Quenched free energy of a disordered interface between two walls

An interface has heights 0 to 3, and at each step stays level, with weight x, or moves by one. It then gains the weight u at height 0 or v at height 3. Steps are independently of type A with (u, v) = (4, 1) or B with (u, v) = (1, 4), with probabilities 3/4 and 1/4, and x = 2 throughout. Bound γ = lim ⟨ln Z⟩/N = −βf per step.

Bounds are rounded outwards (lower ones down, upper ones up), as are the least and greatest ratios below. Gaps come from the printed numbers.

The state is the height. From the old state (row) to the new (column), the transfer matrices are A = [8 1 0 0; 4 2 1 0; 0 1 2 1; 0 0 1 2] and B = [2 1 0 0; 1 2 1 0; 0 1 2 4; 0 0 1 8].

By Jensen, averaging Z itself bounds γ from above: (3/4)A + (1/4)B = [26 4 0 0; 13 8 4 0; 0 4 8 7; 0 0 4 14]/4 has the characteristic polynomial 16λ⁴ − 224λ³ + 972λ² − 1412λ + 455 and top eigenvalue 7.1574, so γ ≤ 1.9682. Multiplying each type's matrix by some c > 0 only adds ⟨ln c⟩ to γ, but can improve this annealed bound (Morita). Annealing shifts the types' frequencies to 0.902 and 0.098, and c = (2, 5) counters that. It gives [58 11 0 0; 29 22 11 0; 0 11 22 26; 0 0 11 52]/4, with eigenvalue 16.5393, and subtracting (3/4) ln 2 + (1/4) ln 5 leaves γ ≤ 1.8836. Such weights on runs of 2, 3 and 4 steps give 1.8812, 1.8803 and 1.8799. From below, ln Z is convex in the entries' logarithms, so each entry may be replaced by its geometric mean: [5.657 1 0 0; 2.828 2 1 0; 0 1 2 1.414; 0 0 1 2.828] has eigenvalue 6.3477, and γ ≥ 1.8480.

End the product of matrices with the column e = (1, 3, 2, 1), which doesn't change γ. A step M after the k steps W multiplies Z by a weighted mean of the ratios of WMe's components to We's, whatever came earlier. So the mean logarithms of the least and greatest ratio bound γ.
k = 0: Ae = (11, 12, 8, 4): 4 to 11; Be = (5, 9, 11, 10): 3 to 10. So (3/4) ln 4 + (1/4) ln 3 ≤ γ ≤ (3/4) ln 11 + (1/4) ln 10, or 1.314 ≤ γ ≤ 2.375.
k = 1: AAe = (100, 76, 32, 16): 4 to 100/11; ABe = (49, 49, 41, 31): 49/12 to 31/4; BAe = (34, 43, 44, 40): 4 to 34/5; BBe = (19, 34, 71, 91): 34/9 to 91/10. So (3/4) ln 4 + (3/16) ln(49/12) + (1/16) ln(34/9) ≤ γ ≤ (9/16) ln(100/11) + (3/16) ln(31/4) + (3/16) ln(34/5) + (1/16) ln(91/10), or 1.386 ≤ γ ≤ 2.123.
k = 2: AAAe = (876, 584, 156, 64): 4 to 219/25; AABe = (441, 335, 162, 103): 335/76 to 103/16; ABAe = (315, 266, 171, 124): 4 to 45/7; ABBe = (186, 215, 267, 253): 186/49 to 253/31; BAAe = (276, 284, 204, 160): 4 to 138/17; BABe = (147, 188, 255, 289): 147/34 to 289/40; BBAe = (111, 164, 291, 364): 4 to 111/19; BBBe = (72, 158, 540, 799): 72/19 to 799/91. So 1.400 ≤ γ ≤ 2.042.
k = 3: AAAAe = (7592, 4828, 960, 284): 71/16 to 26/3; AAABe = (3863, 2596, 762, 368): 4.409 to 23/4; AABAe = (2786, 1963, 732, 419): 419/103 to 398/63; AABBe = (1703, 1441, 1002, 773): 3.861 to 773/103; ABAAe = (2492, 1876, 852, 524): 131/31 to 356/45; ABABe = (1364, 1219, 987, 833): 4.330 to 833/124; ABBAe = (1052, 1063, 1110, 1019): 4.027 to 526/93; ABBBe = (734, 1144, 2037, 2138): 367/93 to 8.451; BAAAe = (2336, 2200, 1152, 668): 167/40 to 584/69; BAABe = (1217, 1273, 1071, 986): 4.409 to 493/80; BABAe = (896, 1018, 1104, 1163): 4.024 to 128/21; BABBe = (587, 883, 1761, 2291): 587/147 to 7.928; BBAAe = (836, 1048, 1332, 1484): 53/13 to 836/111; BBABe = (482, 778, 1854, 2567): 482/111 to 7.053; BBBAe = (386, 730, 2202, 3203): 4.008 to 193/36; BBBBe = (302, 928, 4434, 6932): 151/36 to 8.676. The unrounded ratios give 1.448 ≤ γ ≤ 2.004.

Gaps are relative to the plain annealed bound's excess over the last row's midpoint, 0.0907.
k | sequences | γ ≥ | γ ≤ | gap | time
3 | 16 | 1.448 | 2.004 | 613% | <0.01 s
4 | 32 | 1.527 | 1.980 | 499% | <0.01 s
5 | 64 | 1.611 | 1.961 | 386% | <0.01 s
6 | 128 | 1.681 | 1.944 | 290% | <0.01 s
7 | 256 | 1.734 | 1.930 | 216% | <0.01 s
8 | 512 | 1.772 | 1.919 | 162% | <0.01 s
10 | 2,048 | 1.821 | 1.902 | 89% | 0.01 s
12 | 8,192 | 1.847 | 1.892 | 50% | 0.04 s
14 | 32,768 | 1.861 | 1.887 | 29% | 0.2 s
16 | 131,072 | 1.869 | 1.884 | 17% | 0.7 s
18 | 524,288 | 1.8736 | 1.8815 | 8.7% | 3 s

The periodic chain AABA = [1524 336 117 20; 960 231 122 66; 168 68 114 132; 32 27 90 126] grows at 1.8677 per step, below γ. Long pure stretches, with eigenvalues 8.6188 and 8.6188, give 2.1539, above γ.